Stability against breakup of charges (−1, +3, −1, −1, −1) of masses (2, 1, 1, 1, 1)

Five point charges move in continuous three-dimensional space, with H = Σ pᵢ²/2mᵢ + Σᵢ<ⱼ qᵢqⱼ/rᵢⱼ and ħ = 1. Particles 1 to 5 have charges −1, +3, −1, −1, −1 and masses 2, 1, 1, 1, 1. E is the bottom of the spectrum, at zero total momentum. No exclusion principle is imposed, as if identical particles were bosons or all had different internal states. Labels such as 12 name groups of particles. Is there a bound state, and by how much?

All bounds are rounded outwards (lower ones down, upper ones up). Percentages come from the printed numbers and, except the first trial function's, are rounded down.

By the HVZ theorem the continuum starts at the lowest breakup into two fragments. A trial energy proves binding only against lower bounds on those. A fragment with no attraction counts as 0, and a pair with attraction −g/r and ν = 1/mᵢ + 1/mⱼ has −g²/(2ν). Triples are bounded below by a verified local energy (Barta) or by their pairs, and quadruples by a splitting into triples. Upper bounds come from Gaussians or from their own breakups. Rounded outwards:
12: g = 3, ν = 1.5, energy −3
23, 24, 25: g = 3, ν = 2, energy −2.25
123, 124, 125: [−4.4580, −4.4480], at least 48% below its pair 12
234, 235, 245: [−3.7408, −3.7350], at least 66% below its pair 23
1234, 1235, 1245: [−5.2569, −5.1286]
2345: [−4.5891, −4.4858]

The breakups, up to symmetry, are:
fragments | their charges | energy
1234 + 5 | 0, −1 | [−5.2569, −5.1286]
2345 + 1 | 0, −1 | [−4.5891, −4.4858]
123 + 45 | +1, −2 | [−4.4580, −4.4480]
234 + 15 | +1, −2 | [−3.7408, −3.7350]
345 + 12 | −3, +2 | −3
134 + 25 | −3, +2 | −2.25
1345 + 2 | −4, +3 | 0
The lowest is 1234 + 5.

A first trial function is exp(−Σ aᵢⱼrᵢⱼ²), with a₁₂ = 1.0, a₂₃ = a₂₄ = a₂₅ = 0.16 and the rest zero. Its kinetic energy is (3/2)Σaν ≈ (3/2)(1.0 × 1.5 + 3 × 0.16 × 2) ≈ 3.69. Each ⟨1/r⟩ is √(8/(πΩ)), where Ω is the pair's resistance in a network of conductances aᵢⱼ: Ω₁₂ = 1.000, Ω₁₃ = Ω₁₄ = Ω₁₅ = 7.250, Ω₂₃ = Ω₂₄ = Ω₂₅ = 6.250, Ω₃₄ = Ω₃₅ = Ω₄₅ = 12.50. The potential energy is −3 × 1.596 + 3 × 0.5927 − 9 × 0.6383 + 3 × 0.4514 ≈ −7.40. The total, about −3.71, is 29% short of −5.2569.

Sums of such Gaussians, symmetrized and with every aᵢⱼ locally optimized as a random search adds terms, under a growing cap on their widths, give in ball arithmetic the upper bounds U. Margins are relative, and rounded down.
Gaussians | U | margin below −5.2569 | below −5.1286 (no proof) | seconds
1 | −4.40 | −16.4% | −14.3% | 0.07
4 | −5.09 | −3.18% | −0.753% | 0.1
12 | −5.21 | −0.893% | 1.58% | 0.8
35 | −5.2381 | −0.358% | 2.13% | 2.1
100 | −5.2422 | −0.280% | 2.21% | 6.3
300 | −5.2428 | −0.269% | 2.22% | 46

The best U is 0.11 below the fragments' own upper bound, but two upper bounds prove nothing. Binding stays unproved until 1234 + 5 can be shown to lie above −5.2428. A separate splitting of H into triples gives E ≥ −5.653, so the binding energy is at most 0.525.

In the last trial state (⟨1/r⟩ is rounded so as to raise the energy, and ⟨r⟩ is uncertified):
pairs | qᵢqⱼ | ⟨1/r⟩ | ⟨r⟩ | ⟨r⟩ of the pair alone
12 | −3 | 1.8607 | 0.827 | 0.750
13, 14, 15 | +1 | 0.79121 | 1.88 | –
23, 24, 25 | −3 | 0.99203 | 1.75 | 1.00
34, 35, 45 | +1 | 0.55047 | 2.58 | –